Weighted clusters for the spin-1/2 Heisenberg model on the triangle-decorated simple cubic lattice, J = (1, 1)

Spins 1/2 sit on the infinite simple cubic lattice with an extra site joined to both ends of every bond. Its 3D cell has four sites (A, B1 to B3), and A(1,0,0) is A shifted by (1,0,0) cells. Each cell's nine bonds form two symmetry classes:
class 1, J₁ = 1: A–A(1,0,0), A–A(0,1,0), A–A(0,0,1) (original bonds, making a connected net)
class 2, J₂ = 1: A–B1, A–B1(0,1,0), A–B2, A–B2(0,0,1), A–B3, A–B3(−1,0,0) (making a connected net)
H = Σ J Sᵢ·Sⱼ counts each bond once, with ħ = 1. Bound the ground-state energy per site, e.

Bounds are rounded outwards (lower ones down, upper ones up), and a tiny safety margin can shift even round values. Gaps and percentages come from the printed numbers.

Let c₁, c₂ be the means of ⟨S·S⟩ over each class. Then e = 0.75 c₁ + 1.5 c₂. Adding angular momenta shows c₁ + 2c₂ ≥ −3/4 on a triangle (A, B1, A(0,−1,0)). Multiplying by 0.75 gives e ≥ −0.5625.

Any state bounds e from above. These repeat a unit along the given cell vectors, perhaps with commuting or disjoint gates on top, so that interval arithmetic can evaluate them on the infinite lattice.
optimized unit | repeated by | e ≤
eight unentangled spins | (1,1,0) (1,0,1) (0,1,1) | −0.2812
eight spins with 18 commuting gates exp(−iθSᶻSᶻ), one a bond, in local axes | (1,1,0) (1,0,1) (0,1,1) | −0.3784
one 16-site cluster | (1,0,1) (1,0,−1) (0,2,0) | −0.3648
one 16-site cluster joined by three 4-site gates | (1,0,1) (1,0,−1) (0,2,0) | −0.3921

For Anderson's cluster bound, spread one cell's total couplings, 3 for c₁ and 6 for c₂, over the matching terms in a cluster, to make an operator W. Averaged over its symmetry copies, ⟨W⟩ = 4e in the ground state, so e ≥ λ/4 for its lowest eigenvalue λ. The weights can be tuned, and other terms added with weights that cancel over equivalent places, since neither changes that average. These are six of 50 clusters tried with tuned weights, each the best trade-off of bound and simplicity in its size range, except V, picked as a weaker contrast:
I, a class-2 bond with two of its eleven neighbours: A, B1, A(0,−1,0), A(0,1,0)
II, a class-2 bond with six of its eleven neighbours: A, B1, A(0,−1,0), B3(−1,0,0), A(−1,0,0), B3, A(1,0,0), B1(0,1,0)
III, A with ten of its twelve neighbours: A, B3(−1,0,0), A(−1,0,0), B1, B2, B1(0,1,0), B2(0,0,1), A(0,1,0), A(0,−1,0), A(0,0,1), A(0,0,−1)
IV, A with its twelve neighbours: A, B1, B2, B3, B1(0,1,0), B2(0,0,1), B3(−1,0,0), A(1,0,0), A(−1,0,0), A(0,1,0), A(0,−1,0), A(0,0,1), A(0,0,−1)
V, B1 with its two neighbours and ten further sites: B1, A, A(0,−1,0), B1(0,1,0), B1(0,−1,0), A(1,0,0), A(−1,0,0), A(0,0,1), A(0,0,−1), A(1,−1,0), A(−1,−1,0), A(0,−1,1), A(0,−1,−1)
VI, a class-2 bond with its eleven neighbours and three further sites: A, B1, A(0,−1,0), B1(0,1,0), A(0,1,0), B1(0,−1,0), A(0,−2,0), B2, B3, B2(0,0,1), B3(−1,0,0), B1(0,2,0), A(1,0,0), A(−1,0,0), A(0,0,1), A(0,0,−1)

The table has certified lower bounds on e, with the number of free weights in brackets. The gap is from a row's best bound to the best trial state's energy, relative to that energy's magnitude, 0.3921.
cluster | sites | bonds by class | equal weights | tuned weights | added pair terms | added four-site terms | gap | seconds
I | 4 | 2+2 | −0.8873 | −0.5626 (2) | none free | none free | 43% | <0.1
II | 8 | 3+7 | −0.6465 | −0.4913 (5) | −0.4842 (10) | −0.4800 (62) | 22% | 0.3
III | 11 | 5+10 | −0.5626 | −0.4502 (4) | −0.4502 (8) | −0.4502 (85) | 15% | 0.9
IV | 13 | 6+12 | −0.5626 | −0.4332 (1) | none free | none free | 10% | 0.7
V | 13 | 13+4 | −0.8964 | −0.5626 (3) | −0.5626 (5) | −0.5626 (22) | 43% | 2
VI | 16 | 7+15 | −0.6010 | −0.4331 (11) | −0.4284 (34) | not run | 9.3% | 47
On VI, tuned weights close 80% of the gap from −0.6010 and added pair terms 2.2%. The 11 sites of III beat the 13 of V by 0.1124.

Number the sites of IV from 1 to 13. Each row's terms share its weight evenly.
for | terms | equal weight | mean in a ground state of that W | tuned weight
c₁ | 1–8, 1–9, 1–10, 1–11, 1–12, 1–13 | 3 | −0.071 | 3
c₂ | 1–2, 1–3, 1–4, 1–5, 1–6, 1–7 | 3 | −0.071 | 4.33
c₂ | 2–11, 3–13, 4–8, 5–10, 6–12, 7–9 | 3 | −0.607 | 1.67
Equal weights let c₂ be −0.607 on 2–11 but −0.071 on the equivalent 1–2. Tuning gives these two terms the weights 0.28 and 0.72, and both means become −0.269 in a mixture of the tuned W's lowest states. For total Sᶻ = 1/2, 3/2, 5/2, 7/2, 9/2, W's lowest levels are −1.7326, −1.7322, −1.7322, −1.7322, −1.7322, and no other sector goes below the least of them. With these rounded weights, interval Cholesky factorization proves W ≥ −1.7326, so e ≥ −0.4332.

The best lower bound is the table's entry for VI with added pair terms, whose certificate isn't printed. So −0.4284 ≤ e ≤ −0.3921, which is 0.1109 to 0.1472 below the unentangled state's −0.2812.
uncertified mean | optimum of cluster VI | best trial state | difference × coefficient in e
c₁ | −0.0596 | 0.0687 | 0.0962
c₂ | −0.2557 | −0.2958 | −0.0602
The last column adds up to 0.0360, which differs from cluster VI's gap of 0.0363 owing to rounding.

Retuning cluster IV, without added terms, at other values of J₂ gives these bounds, beside its uncertified means:
J₂ | e ≥ | c₁ | c₂
0.25 | −0.2618 | −0.32 | −0.06
0.5 | −0.2938 | −0.29 | −0.10
0.75 | −0.3438 | −0.18 | −0.18
1.25 | −0.5379 | 0.002 | −0.29
1.5 | −0.6481 | 0.03 | −0.30
2 | −0.8776 | 0.08 | −0.31
Used as a trial state at another J₂, the original ground state has energy e + (1.5 c₂)(J₂ − 1), which can't be below that row's bound. Since e ≤ −0.3921, J₂ = 2 gives c₂ ≥ (−0.8776 + 0.3921)/1.5 ≥ −0.324 and J₂ = 0.5 gives c₂ ≤ (−0.2938 + 0.3921)/(−0.75) ≤ −0.131.